Moment hierarchy for the mixed-field Ising antiferromagnet on the J₁–J₂ square lattice, J = (1, 0.4), g = 1.5, h = 1.5

Spins 1/2 with Pauli matrices X, Y, Z sit on the infinite J₁–J₂ square lattice. Its 2D cell has one site (A), and A(1,0) is A shifted by (1,0) cells. Each cell's four bonds form two symmetry classes:
class 1, J₁ = 1: A–A(1,0), A–A(0,1) (first neighbours, making a connected net)
class 2, J₂ = 0.4: A–A(1,1), A–A(1,−1) (second neighbours, making separate nets)
H = Σ J ZᵢZⱼ − h Σ Xᵢ − g Σ Zᵢ counts each bond once, with g = 1.5 and h = 1.5. Bound the ground-state energy per site, e.

Bounds and proved ranges are rounded outwards (lower ends down, upper ends up). Gaps and percentages come from the printed numbers.

Let z₁, z₂ be the means of ⟨ZZ⟩ over each class, x that of ⟨X⟩ over the sites and m that of ⟨Z⟩ over the sites. Then e = 2z₁ + 0.8 z₂ − 1.5 x − 1.5 m. Squares give a first bound. Products are symmetrized, so that anticommuting strings cancel, and a string outside H is bounded by ±1.
Call A site 0 and A(1,0), A(−1,0), A(0,1), A(0,−1), A(1,1), A(1,−1), A(−1,1), A(−1,−1) sites 1 to 8, with T₁ = Z₀Z₁+Z₀Z₂+Z₀Z₃+Z₀Z₄, T₂ = Z₀Z₅+Z₀Z₆+Z₀Z₇+Z₀Z₈, T₃ = X₀ and T₄ = Z₀. For V = −1.29 − 0.3 T₁ − 0.06 T₂ + T₃ + 0.47 T₄,
  0 ≤ V² = 1.6641 + 0.774 T₁ + 0.1548 T₂ − 2.58 T₃ − 1.2126 T₄ + 0.09 T₁² + 0.036 T₁T₂ − 0.6 T₁T₃ − 0.282 T₁T₄ + 0.0036 T₂² − 0.12 T₂T₃ − 0.0564 T₂T₄ + T₃² + 0.94 T₃T₄ + 0.2209 T₄².
On average T₁ = 4z₁, T₂ = 4z₂, T₃ = x, T₄ = m, T₁² ≤ 8 + 8z₂, T₁T₂ ≤ 8 + 8z₁, T₁T₃ = 0, T₁T₄ = 4m, T₂² ≤ 16, T₂T₃ = 0, T₂T₄ = 4m, T₃² = 1, T₃T₄ = 0 and T₄² = 1, so 3.384 z₁ + 1.3392 z₂ − 2.58 x − 2.5662 m ≥ −3.9506.
Multiplying by 0.5845 gives e ≥ −2.30913 + R, with the remainder R = 0.02206 z₁ + 0.01724 z₂ + 0.00801 x − 0.00006 m (rounded away from zero). Since z₁ ≥ −1, z₂ ≥ −1, x ≥ −1 and m ≤ 1, R ≥ −0.04737. So e ≥ −2.3565.

Any state bounds e from above. These repeat a unit along the given cell vectors, perhaps with commuting or disjoint gates on top, so that interval arithmetic can evaluate them on the infinite lattice.
optimized unit | repeated by | e ≤
two unentangled spins | (1,1) (1,−1) | −1.7716
two spins with 8 commuting gates exp(−iθSᶻSᶻ), one a bond, in local axes | (1,1) (1,−1) | −1.8689
one 16-site cluster | (4,0) (0,4) | −1.8441
one 16-site cluster joined by three 4-site gates | (4,0) (0,4) | −1.8878

The matrix ⟨P†Q⟩ over any list of operators is positive semidefinite in every state. A ground state averaged over symmetries keeps its energy, so entries can be equated under translations and 8 point operations, and many vanish or coincide by spin symmetries and time reversal. Optimizing over the remaining entries, or moments, is a semidefinite program, whose dual certificate is verified in interval arithmetic. The list is centred on A, with 1 included, and reach is the sum of an operator's sites' distances from the centre, in bonds. For example, with A, A(1,0), A(1,1), A(−1,0) as sites 0 to 3, the matrix's real part includes
P \ Q | Z₀ | Z₁ | Z₂ | Z₃ | iY₀
Z₀ | 1 | z₁ | z₂ | z₁ | x
Z₁ | z₁ | 1 | z₁ | ⟨Z₁Z₃⟩ | 0
Z₂ | z₂ | z₁ | 1 | ⟨Z₂Z₃⟩ | 0
Z₃ | z₁ | ⟨Z₁Z₃⟩ | ⟨Z₂Z₃⟩ | 1 | 0
iY₀ | x | 0 | 0 | 0 | 1

rung | operators added (how many) | moments | e ≥ | relative gap to −1.8878 | uncertified z₁, z₂, x, m | seconds
1 | X, Y, Z to reach 1 (27); H's own bond strings to reach 1 (8) | 34 | −1.9552 | 3.6% | −0.28, 0.09, 0.81, 0.17 | <0.1
2 | X, Y, Z to reach 2 (75); H's own bond strings to reach 2 (20) | 112 | −1.9238 | 1.9% | −0.28, 0.14, 0.81, 0.17 | 0.1
3 | other Pauli strings on bonds to reach 2 (160) | 652 | −1.9029 | 0.80% | −0.22, 0.09, 0.84, 0.18 | 1
4 | X, Y, Z to reach 4 (243); H's own bond strings to reach 4 (72) | 1531 | −1.8986 | 0.57% | −0.21, 0.09, 0.85, 0.18 | 9

Starting from rung 3's −1.9029, each group of operators is either dropped or extended by one shell, and the extensions' gains were used to choose rung 4:
operators | e ≥ if dropped | next reach (how many) | moments | e ≥ if extended
X, Y, Z | −1.9434 | 3 (147) | 924 | −1.8995
H's own bond strings | −1.9042 | 3 (52) | 812 | −1.9026
other Pauli strings on bonds | −1.9238 | not run | – | –
Dropping X, Y, Z costs most, 0.0405 or 268% of that rung's gap. Of the extensions that were run, that of X, Y, Z gains most, 0.0034 or 23% of that rung's gap.

Rung 4 raises the −2.3565 worked out above to −1.8986, with a separate certificate that isn't printed. So −1.8986 ≤ e ≤ −1.8878, which is 0.1162 to 0.1270 below the unentangled state's −1.7716. Diagonalizing 16 sites with periods (4,0) (0,4) gives an uncertified −1.9046, which the lower bound rules out for the infinite lattice. Minimizing and maximizing a mean under rung 3 and e ≤ −1.8878 bounds it too.
symmetry-averaged mean | rung 4, uncertified | best trial state | proved range
z₁ | −0.215 | −0.189 | −0.362 to −0.120
z₂ | 0.089 | 0.081 | −0.051 to 0.274
x | 0.849 | 0.869 | not run
m | 0.178 | 0.180 | 0.116 to 0.239
ZZ on A–A(2,0) (2 steps) | 0.134 | not run | 0.031 to 0.344
ZZ on A–A(2,1) (2 steps) | 0.009 | not run | −0.212 to 0.137
ZZ on A–A(3,0) (3 steps) | −0.017 | not run | −0.318 to 0.168
ZZ on A–A(3,1) (3 steps) | 0.039 | not run | not run
ZZ on A–A(4,0) (4 steps) | 0.064 | not run | not run

At other values of g, rung 3 and a state with commuting gates, its repeating unit and angles chosen afresh for each row, give these bounds, beside the rung's uncertified means:
g | e ≥ | e ≤ | relative gap | z₁ | z₂ | x | m | ZZ on A–A(2,0)
0 | −1.7719 | −1.7350 | 2.1% | −0.32 | 0.13 | 0.83 | 0.00 | 0.19
0.5 | −1.7862 | −1.7498 | 2.1% | −0.30 | 0.12 | 0.83 | 0.06 | 0.18
1 | −1.8296 | −1.7943 | 2.0% | −0.27 | 0.10 | 0.84 | 0.12 | 0.17
2 | −2.0069 | −1.9741 | 1.7% | −0.16 | 0.08 | 0.84 | 0.24 | 0.17
2.5 | −2.1421 | −2.1106 | 1.5% | −0.10 | 0.09 | 0.84 | 0.30 | 0.18
3.5 | −2.5058 | −2.4791 | 1.1% | 0.04 | 0.16 | 0.81 | 0.43 | 0.25